A correlation in the five-colouring problem on the martini lattice

The infinite martini lattice has sites A, B, C and D in each cell (x,y). The bonds are A–B, A–C, A–D(0,−1), B–C, B–D(−1,0), C–D and their translates, where a bare letter means cell 0. Each site has one of the colours a, b, c, d, e, and δᵢⱼ is 1 for equal colours and 0 otherwise. The Boltzmann weight has a factor (1 − δᵢⱼ) for each bond. Bound ⟨δᵢⱼ⟩ on sites B and D(0,−1), averaged over the lattice's symmetries, in any periodic Gibbs state.

Bounds are rounded outwards (lower ones down, upper ones up), and the gaps between them come from the printed numbers.

Averaging over lattice symmetries and permuting the colours keeps a state Gibbs. In a Gibbs state any finite set of free sites has Boltzmann probabilities given its boundary (the Dobrushin–Lanford–Ruelle equations), but the boundary's distribution is unknown. So any quantity's average lies between its least and greatest conditional mean, and terms that average to zero by symmetry may be added to it first. The tables give these conditional means, with one boundary state for each distinct row of means, and in each ⟨X⟩ is the wanted average. Boundary states that break an exclusion, or leave the free sites no allowed state, cannot occur and are left out.

Let site 0 = A be free, with the boundary 1 = B, 2 = C, 3 = D(0,−1). Take X = (δ₁₃ + δ₂₃)/2.
boundary | odds a:b:c:d:e | X
aba | 0:0:1:1:1 | 1/2
abc | 0:0:0:1:1 | 0
X is least at abc, so ⟨X⟩ ≥ 0. X is greatest at aba, so ⟨X⟩ ≤ 1/2.

Let sites 0 = A and 1 = B be free, with the boundary 2 = C, 3 = D(0,−1), 4 = D(−1,0). Take X = (δ₀₄ + δ₁₃)/2 and Y = (δ₂₃ + δ₂₄)/2. By symmetry ⟨X⟩ = ⟨Y⟩.
boundary | X | Y | X − (X − Y) | X − (3/10)(X − Y)
aaa | 0 | 1 | 1.000 | 3/10
aab | 1/6 | 1/2 | 0.500 | 0.267
abb | 0 | 0 | 0 | 0
abc | 3/7 | 0 | 0 | 3/10
X − (X − Y) is least at abb and abc, so ⟨X⟩ ≥ 0. X − (3/10)(X − Y) is greatest at aaa and abc, so ⟨X⟩ ≤ 3/10.

Let sites 0 = D(−1,0), 1 = A and 2 = B be free, with the boundary 3 = A(−1,1), 4 = C(−1,0), 5 = C, 6 = D(0,−1). Take X = δ₀₁, Y = δ₀₅ and V = δ₅₆. By symmetry ⟨X⟩ = ⟨Y⟩ and ⟨X⟩ = ⟨V⟩.
boundary | X | Y | V | X − (12/41)(X − Y) + (1/41)(X − V) | X − (2/7)(X − Y) − (1/25)(X − V)
aaaa | 1/3 | 0 | 1 | 9/41 | 0.265
aaab | 1/3 | 0 | 0 | 0.244 | 0.225
aaba | 3/10 | 3/10 | 0 | 0.307 | 0.288
aabb | 3/13 | 4/13 | 1 | 0.235 | 0.284
aabc | 6/29 | 9/29 | 0 | 0.242 | 0.228
abab | 3/7 | 0 | 0 | 0.314 | 0.289
abac | 3/10 | 0 | 0 | 9/41 | 0.202
abca | 6/23 | 9/23 | 0 | 0.305 | 0.288
abcc | 1/5 | 2/5 | 1 | 0.239 | 253/875
abcd | 3/22 | 9/22 | 0 | 9/41 | 0.209
X − (12/41)(X − Y) + (1/41)(X − V) is least at aaaa, abac and abcd, so ⟨X⟩ ≥ 9/41. X − (2/7)(X − Y) − (1/25)(X − V) is greatest at abcc, so ⟨X⟩ ≤ 253/875.

Let sites 0 = A, 1 = B and 2 = C be free, with the boundary 3 = D(0,−1), 4 = D(−1,0), 5 = D. Take X = (δ₀₄ + δ₀₅ + δ₁₃ + δ₁₅ + δ₂₃ + δ₂₄)/6.
boundary | X
aaa | 0
aab | 7/30
abc | 9/32
X is least at aaa, so ⟨X⟩ ≥ 0. X is greatest at abc, so ⟨X⟩ ≤ 9/32.

Using every such identity gives a linear program for the boundary states' probabilities. Each row below adds one set of free sites, which replaces any that it contains. Gaps are relative to |⟨δᵢⱼ⟩ − 1/5|, the distance from random states, which is 0.0445 at the last row's midpoint.
region added | unknowns | ⟨δᵢⱼ⟩ ≥ | ⟨δᵢⱼ⟩ ≤ | gap | time
each single site | 5 | 0.000 | 0.500 | 1124% | 0.01 s
A, B | 7 | 0.000 | 0.300 | 674% | <0.01 s
D(0,−1), A | 11 | 0.000 | 0.300 | 674% | <0.01 s
A, B, C | 10 | 0.000 | 0.282 | 634% | <0.01 s
D(−1,0), A, B | 18 | 0.222 | 0.277 | 124% | 0.02 s
D(−1,0), A, B, C | 11 | 0.227 | 0.277 | 112% | 0.01 s
D(0,−1), D(−1,0), A, B, C | 32 | 0.227 | 0.262 | 79% | 0.1 s

In row 6, the range is [0.214, 0.301] from one region and its own symmetries alone, the same with identities between single sites and [0.227, 0.277] with those between pairs.